A moment hierarchy for spins 1/2 on a cube with a bridging site beside each edge

All 20 sites have spin s = 1/2. H = Σ J Sᵢ·Sⱼ over 36 bonds:
J = 1 on the path 1–2–…–8, 1–4, 1–6, 1–9, 1–10, 1–11, 2–7, 2–9, 2–12, 2–13, 3–8, 3–12, 3–14, 3–15, 4–10, 4–14, 4–16, 5–8, 5–16, 5–17, 5–18, 6–11, 6–17, 6–19, 7–13, 7–19, 7–20, 8–15, 8–18, 8–20
It has 1,048,576 states and 48 site symmetries. Enclose its ground-state energy E₀.

Bounds are rounded outwards (lower ones down, upper ones up). Gaps and percentages come from the printed bounds.

Luttinger–Tisza. As a matrix, J + diag(μ) ⪰ 0 for μ = 3 on {1…8} and 1 on {9…20}. Then H + ½Σ μSᵢ² is a sum of squares, and E₀ ≥ −½Σ μ s(s+1) = −½(8×3×0.75 + 12×1×0.75) ≥ −13.5000. With s² instead, unentangled states have ⟨H⟩ ≥ −4.5000.

Or split H into solvable pieces and their symmetry images, and add up the minima. S(A) sums the spins on the sites A:
  0.5 S(1,2,9)² ≥ 0.5×(1/2)×(3/2) = 0.375 [12 images]
Subtract the squares' s(s+1) terms, 18×0.75 = 13.5. So E₀ ≥ 12×0.375 − 13.5 = −9. Luttinger–Tisza's optimum would make 0.5 S(1,2,9)² ≈ 0.00, below its minimum.

Matrix-product states of spin 2 keeping 10, 30, 100 and 300 multiplets (5 s) certify E₀ ≤ −7.8350, −7.9886, −8.0241 and −8.0254. From below, minimize ⟨H⟩ over moments that obey ⟨O†O⟩ ≥ 0 for O in a growing span of operators, and two commutator conditions that any ground state meets. Quadratics are Sᵢ·Sⱼ, Sᵢ×Sⱼ and the symmetric traceless tensors SᵢᵃSⱼᵇ. Gaps are relative to the best trial energy, −8.0254:
  the identity and the 20 spins, which is Luttinger–Tisza with the best μ (10 moments, <0.1 s): E₀ ≥ −13.5000, gap 68%
  + quadratics on the 36 bonds (60 moments, <0.1 s): E₀ ≥ −9.0001, gap 12%
  + quadratics on 120 pairs within distance 2 (302 moments, 0.6 s): E₀ ≥ −8.5638, gap 6.7%
  + quadratics on all 190 pairs (375 moments, 1 s): E₀ ≥ −8.5293, gap 6.3%
  + ⟨[H, Sᵢ·Sⱼ×Sₖ]⟩ = 0 (375 moments, 0.7 s): E₀ ≥ −8.5009, gap 5.9%
  + ⟨[O†, [H, O]]⟩ ≥ 0 (375 moments, 3 s): E₀ ≥ −8.4451, gap 5.2%
  + Sᵢ(Sⱼ·Sₖ) and Sᵢ·Sⱼ×Sₖ on connected sites (1357 moments, 9 s): E₀ ≥ −8.1556, gap 1.6%
So −0.40778 ≤ E₀/20 ≤ −0.40127. Entanglement gains at least −4.5 + 8.0254 = 3.5254, and the enclosure's width, 0.1302, is 3.7% of that.

The quadratics gain 4.9707 in reaching −8.5293. That bound falls to −8.7255 (4% of the gain lost) without Sᵢ·Sⱼ, falls to −8.6150 (2% of the gain lost) without Sᵢ×Sⱼ and falls to −8.5437 (under 1% of the gain lost) without the tensors.

Uncertified mean ⟨Sᵢ·Sⱼ⟩ in the last relaxation (trial state in brackets), for 154 of the 190 pairs:
  distance 1: −0.003 (0.022) on 12 pairs like 1–2, −0.339 (−0.345) on 24 pairs like 1–9
  distance 2: 0.017 (0.031) on 12 pairs like 1–3, −0.018 (−0.037) on 48 pairs like 1–12, 0.123 (0.131) on 24 pairs like 9–10
  distance 3: 0.002 (0.012) on 4 pairs like 1–8, −0.019 (−0.033) on 24 pairs like 1–15
  distance 4: 0.045 (0.060) on 6 pairs like 9–18
The pieces' gap of 12% arises as the trial state's unrounded correlations give 0.5 S(1,2,9)² ≈ 0.46 against 0.375.

With ⟨H⟩ at most the trial energy, quadratics and commutators certify that in any ground state ⟨Sᵢ·Sⱼ⟩, averaged over the 12 pairs like 1–2, is in [−0.226, 0.1], which leaves its sign open. Likewise S(S+1) ≤ 16.2, so the total spin is at most 3.